Dicke model of 50 qubits with a direct dipole coupling

N = 50 qubits with Pauli matrices X, Y, Z couple to an untruncated mode through q = a + a† and y = ΣXᵢ/√N. In units of a's quantum,
H = a†a + 0.25ΣZᵢ + 0.3qy + 0.1y².
Enclose the ground energy E over all spin sectors, and ⟨q²⟩.

Bounds and percentage ranges are rounded outwards (lower ends down, upper ends up), and product states' energies are rounded up. Gaps and percentage errors come from the printed numbers.

With |A|² = A†A, a†a = |a − a†|²/4 + q²/4 − 1/2, so the commuting coordinates x = (q, y) have the potential xᵀKx/4, with K = [1, 0.6; 0.6, 0.4]. The qubits' splitting is Δ = 0.5. If their total spin were an oscillator (Holstein–Primakoff), the squared frequencies would be the eigenvalues of diag(1, 0.5)(K + diag(0, 0.5)), so z² − 1.45z + 0.27 = 0 and z ≈ 0.219, 1.23. The unrounded roots estimate E as (Σ√z − 1.5)/2 − 12.5 ≈ −12.46113523. A product state with ⟨X⟩ = 0, and each mode in its best Gaussian state, gives E ≤ −12.400000. Ritz's method on 3321 permutation-symmetric states about it gives E ≤ −12.461137, a gain of C ≈ 0.0611.

From below, subtract |A|²/4 for one operator A on each mode and each qubit, as if the ground state were a Gaussian in x.
For a: A = (a − a†) + 0.96q + 0.38y. Its commutator leaves (0.96 − 1)/2 = −0.02.
For a qubit: A = −icY + 0.71(X − y/√50) + (0.27q + 0.87y)/√50. Its own X has the weight 0.71 + (0.87 − 0.71)/50 = 0.7132, so c = 0.5/0.7132 ≈ 0.7010656 makes the commutator supply 0.25Z. In the sum over the group, Σ(X − y/√N)² = N − y² and its cross terms cancel, so the group costs 50(c² + 0.71²)/4 ≤ 12.444913.
Let W's rows be the linear forms in x that end each A. What is left of K is
K + diag(0, 0.71²) − WᵀW = [0.0055, 0.0003; 0.0003, 0.0028].
That is positive semidefinite, with the nonzero pivots 0.0055, 0.0028, so E ≥ −0.02 − 12.444913 = −12.464913.

With more digits, and with parts of W left out:
restriction | lower bound | gap/C | time
no x in the mode's A (adiabatic) | −12.915 | 7.4 | 10 ms
W diagonal | −12.739 | 4.5 | 10 ms
no q in the qubits' A | −12.491 | 0.49 | 10 ms
no y in the mode's A | −12.528 | 1.1 | 9 ms
no restriction | −12.461169 | 5.2e-4 | 9 ms
The oscillator estimate is too high by 0.0028% to 0.056% of C.

Re-optimized squares give H + 0.002q² ≥ −12.458809 and H − 0.002q² ≥ −12.463542. Subtracting E ≤ −12.461137 and dividing shows 1.164 ≤ ⟨q²⟩ ≤ 1.2025 in the ground state, where a's vacuum has 1.

With one thing changed, and C taken afresh in each row:
change | product state's ⟨X⟩ | its energy | oscillator estimate | E | gap/C
mode–qubit couplings × 0.25 | 0 | −12.400000 | −12.417119 | [−12.416981, −12.416970] | 6.5e-4
× 0.5 | 0 | −12.400000 | −12.424956 | [−12.424851, −12.424838] | 5.2e-4
× 0.75 | 0 | −12.400000 | −12.438967 | [−12.438919, −12.438902] | 4.4e-4
× 1.5 | 0 | −12.4000 | −12.5655 | [−12.5647, −12.5635] | 0.0073
× 2 | 0.879 | −15.981 | unstable | [−16.107, −16.025] | 1.9
each N × 4 | 0 | −49.9000000 | −49.9611352 | [−49.9611438, −49.9611356] | 1.3e-4
each N × 20 | 0 | −249.9000000 | −249.9611352 | [−249.9611385, −249.9611353] | 5.2e-5